A wire network of six cells at flux 1/5 per square

1 · · · ·
1 2 2 3 4
5 5 2 3 6

Equal digits mark the unit squares of one cell, and thin wires follow the cells' outlines. With f = 1/5 flux quanta per square, bound the lowest eigenvalue λ of (−i d/ds − a)², where a is the vector potential along a wire and junctions are Kirchhoff. In a superconductor, λ sets the Little–Parks shift of Tc.

Bounds are rounded outwards (lower ones down, upper ones up). Percentages come from the printed bounds.

From the picture's lower left corner, the junctions are at A(1, 2), B(3, 2), C(4, 2), D(0, 1), E(1, 1), F(4, 1), G(5, 1), H(2, 0), I(3, 0), J(4, 0). A ring of length P whose flux is δ from an integer costs at least (2πδ/P)². Share out each wire's kinetic energy among rings:

cells enclosed | wires | P | flux | level | share | share×level ≥
1 | AD AE DE | 6 | 2/5 | 4π²/225 | 1/3 | 0.0584
2 | AB AE BI EH HI | 8 | 3/5 | π²/100 | 1/2 | 0.0493
3 | BC BI CF FJ IJ | 6 | 2/5 | 4π²/225 | 1/3 | 0.0584
4 | CF CG FG | 4 | 1/5 | π²/100 | 1/3 | 0.0328
5 | DE DH EH | 6 | 2/5 | 4π²/225 | 1/3 | 0.0584
6 | FG FJ GJ | 4 | 1/5 | π²/100 | 1/3 | 0.0328
4, 6 | CF CG FJ GJ | 6 | 2/5 | 4π²/225 | 1/6 | 0.0292
1, 2, 5 | AB AD BI DH HI | 12 | 7/5 | π²/225 | 1/6 | 0.0073
1, 2, 3, 4 | AB AD BC CG DE EH FG FJ HI IJ | 16 | 8/5 | π²/400 | 1/6 | 0.0041
2, 3, 5, 6 | AB AE BC CF DE DH FG GJ HI IJ | 14 | 8/5 | 4π²/1225 | 1/6 | 0.0053

No wire's shares may exceed 1 in all, and each wire collects share×level from every ring through it. The phase θ is for later.

wire | cells beside it | ℓ | θ = 2πf∫x dy | share used | cost per probability
AB | 2 | 2 | 0 | 1 | 0.0493 + 0.0073 + 0.0041 + 0.0053 = 0.0660
AD | 1 | 4 | 2π/5 | 2/3 | 0.0584 + 0.0073 + 0.0041 = 0.0698
AE | 1, 2 | 1 | −2π/5 | 1 | 0.0584 + 0.0493 + 0.0053 = 0.1130
BC | 3 | 1 | 0 | 2/3 | 0.0584 + 0.0041 + 0.0053 = 0.0678
BI | 2, 3 | 2 | −12π/5 | 1 | 0.0493 + 0.0584 + 0.0073 = 0.1150
CF | 3, 4 | 1 | −8π/5 | 1 | 0.0584 + 0.0328 + 0.0292 + 0.0053 = 0.1257
CG | 4 | 2 | −2π | 2/3 | 0.0328 + 0.0292 + 0.0041 = 0.0661
DE | 1, 5 | 1 | 0 | 1 | 0.0584 + 0.0584 + 0.0041 + 0.0053 = 0.1262
DH | 5 | 3 | 0 | 2/3 | 0.0584 + 0.0073 + 0.0053 = 0.0710
EH | 2, 5 | 2 | −4π/5 | 1 | 0.0493 + 0.0584 + 0.0041 = 0.1118
FG | 4, 6 | 1 | 0 | 1 | 0.0328 + 0.0328 + 0.0041 + 0.0053 = 0.0750
FJ | 3, 6 | 1 | −8π/5 | 1 | 0.0584 + 0.0328 + 0.0292 + 0.0041 = 0.1245
GJ | 6 | 2 | −2π | 2/3 | 0.0328 + 0.0292 + 0.0053 = 0.0673
HI | 2 | 1 | 0 | 1 | 0.0493 + 0.0073 + 0.0041 + 0.0053 = 0.0660
IJ | 3 | 1 | 0 | 2/3 | 0.0584 + 0.0041 + 0.0053 = 0.0678

The cheapest wire bounds the whole, so λ ≥ 0.0660, set by AB and HI. From above, London's trial state has constant modulus. If its phase winds (0, 1, 0, 0, 0, 0) times around the cells, its loop currents 2πj obey Kirchhoff's equations, with lengths as resistances and winding − flux as the source:

6j₁ − j₂ − j₅ = −2/5
−j₁ + 8j₂ − 2j₃ − 2j₅ = 1 − 3/5
−2j₂ + 6j₃ − j₄ − j₆ = −2/5
−j₃ + 4j₄ − j₆ = −1/5
−j₁ − 2j₂ + 6j₅ = −2/5
−j₃ − j₄ + 4j₆ = −1/5

Thus j ≈ (−0.081456, −0.006371, −0.102389, −0.100796, −0.082366, −0.100796), and Σj×(right side) ≈ 0.14425. Times 4π², over the total length 25, this gives λ ≤ 0.2278. The windings (0, 1, 1, 0, 0, 0) give the next-lowest value, 0.2359.

Solving on each wire gives an exact count. The levels below k² number Σ⌊kℓ/π⌋ plus the negative pivots of the Hermitian matrix with diagonal Σ cot kℓ and off-diagonals −Σexp(iθ)/sin kℓ.

Here every kℓ is below π, so only the pivots count.

k | pivots, A to J | count
0.4462 | 2.68, 3.09, 3.25, 1.60, 0.885, 4.26, 1.16, 2.29, 0.341, 0.018 | 0
0.4463 | 2.68, 3.09, 3.25, 1.60, 0.883, 4.26, 1.16, 2.29, 0.329, −0.0033 | 1

The count gives 0.199094 ≤ λ ≤ 0.199184. The rings reach 33% of that upper bound, and London's exceeds it by 14%.

The three methods at this and other fields:

flux f | rings' bound, best shares | λ | London's bound | windings
1/12 | 0.0392 | 0.0837 to 0.0838 | 0.0868 | (0, 0, 0, 0, 0, 0)
1/6 | 0.0846 | 0.155 to 0.156 | 0.163 | (0, 1, 0, 0, 0, 0)
1/5 | 0.0680 | 0.199094 to 0.199184 | 0.228 | (0, 1, 0, 0, 0, 0)
1/4 | 0.0582 | 0.193 to 0.194 | 0.235 | (1, 1, 1, 0, 0, 0)
1/3 | 0.0403 | 0.158 to 0.159 | 0.206 | (1, 1, 1, 0, 1, 0)
5/12 | 0.0304 | 0.0693 to 0.0694 | 0.199 | (1, 1, 1, 0, 1, 1)
1/2 | 0.0413 | 0.0632 to 0.0633 | 0.221 | (1, 2, 1, 0, 1, 1)